Delsarte–Yudin bounds for 128 particles on the sphere S²⁰ with the long-range repulsion −r^(3/2)

N = 128 classical particles lie on the unit sphere in ℝ²¹, and r is the chord between two. The energy E sums −r^(3/2) over all 8128 pairs, and E₀ is its minimum.

Bounds are rounded outwards (lower ones down, upper ones up). Gaps come from the printed bounds.

With t = x·y = 1 − r²/2, a pair has f(t) = −(2 − 2t)^(3/4). The zonal polynomials of S²⁰ are P₁ = t, P₂ = (21t² − 1)/20, P₃ = (23t³ − 3t)/20, P₄ = (575t⁴ − 138t² + 3)/440, … By the addition theorem, each structure factor S_k = 1 + (1/64) Σ_pairs P_k(t) is a sum of squares. For h = Σ c_k P_k,
E = 8192 c₀ − 64 h(1) + Σ_pairs (f − h) + 64 Σ_(k≥1) c_k S_k,
so E₀ ≥ 8192 c₀ − 64 h(1) if h ≤ f and c₁, c₂, … ≥ 0.

Where should h touch f? The uniform moments are ⟨t^j⟩ = 0, 1/21, 0, 1/161, … If S₁ to S_m vanished, a particle's 127 partners would have Σ t^j = 128⟨t^j⟩ − 1 = −1, 107/21, −1, −33/161, … up to j = m. Rule m, the Gauss or Radau quadrature for these sums, puts w partners at each root t of a polynomial. As f's derivatives are nonnegative, its Hermite interpolant there is an h ≤ f. Each has c_k ≥ 0, and proves E₀ ≥ 64 Σ w f. The last column is the rule's own 1 + Σ w P_(m+1)(t), which no real configuration can make negative. All entries are calculated from the unrounded t and w.
m | polynomial | t (w) | f(t) | lower bound | S_(m+1)
1 | 127t + 1 | −0.008 (127) | −1.692 | −13750.3 | −5.3
2 | (t + 1)(1323t − 43) | −1 (4.97), 0.033 (122.03) | −2.828, −1.641 | −13712.6 | −4.6
3 | 1113t² + 210t − 43 | −0.312 (38.32), 0.124 (88.68) | −2.062, −1.523 | −13702.356 | 0.77
At m = 4 the rule needs w = −1.2 at t = −1. Rule 3 has S₅ = 1.4, S₆ = 1.1, S₇ = 0.89, S₈ = 0.99, S₉ = 1.0, and nothing negative up to k = 16, so by duality those degrees add nothing.

For an explicit h of degree 3, round the nodes to −0.3, −0.3, 0.1, 0.1 (doubled where h is tangent). Calculated unrounded and shown to 7 decimals, f's divided differences are
order 0: −2.0475288, −2.0475288, −1.554012, −1.554012
order 1: 1.1812666, 1.2337918, 1.29501
order 2: 0.131313, 0.1530456
order 3: 0.0543313
h = −2.0475288 + 1.1812666(t + 0.3) + 0.131313(t + 0.3)² + 0.0543313(t + 0.3)²(t − 0.1)
= −1.6818196 + 1.2616844t + 0.1584787t² + 0.0543313t³
= −1.674273 + 1.268771 P₁ + 0.1509321 P₂ + 0.0472446 P₃.
Here f − h = (t + 0.3)²(t − 0.1)² f⁽⁴⁾(ξ)/24 ≥ 0, h(1) = −0.207325 and E₀ ≥ −13702.38.

The best of 39 numerical descents has, numerically, 128 inequivalent sites, with t from −0.512 to 0.287. Its verified energy gives −13702.356 ≤ E₀ ≤ −13702.083. Random positions average −13606.52, so the correlation energy (the amount that the upper bound saves) is 95.56. Relative to the correlation energy, the gap is 50% at degree 1, 11% at 2 and 0.29% at 3.

Of the remaining gap of 0.273, Σ (f − h) supplies 91.5% (all shares are uncertified, and from unrounded values). Here the trial's pairs are assigned to the relaxed optimum's nearest shell in t:
r | partners, relaxed | partners, trial | share of gap
1.324 | 88.7 | 90.97 | 58.2%
1.620 | 38.3 | 36.03 | 33.3%
The S_k supply 8.5%. Forbidding P_k at degree 3 adds the last column to the relative gap. A 0 means zero within the solvers' tolerance.
k | c_k | relaxed S_k | trial S_k | share of gap | loss
1 | 1.27 | 0 | 5.3×10⁻¹¹ | under 0.1% | 4000%
2 | 0.152 | 0 | 3.8×10⁻⁵ | 0.1% | 50%
3 | 0.0480 | 0 | 0.0074 | 8.4% | 11%

No slack term can exceed the gap, so a ground state has S₁ ≤ 0.273/(64c₁) ≤ 0.0034, or |Σx| ≤ 0.66.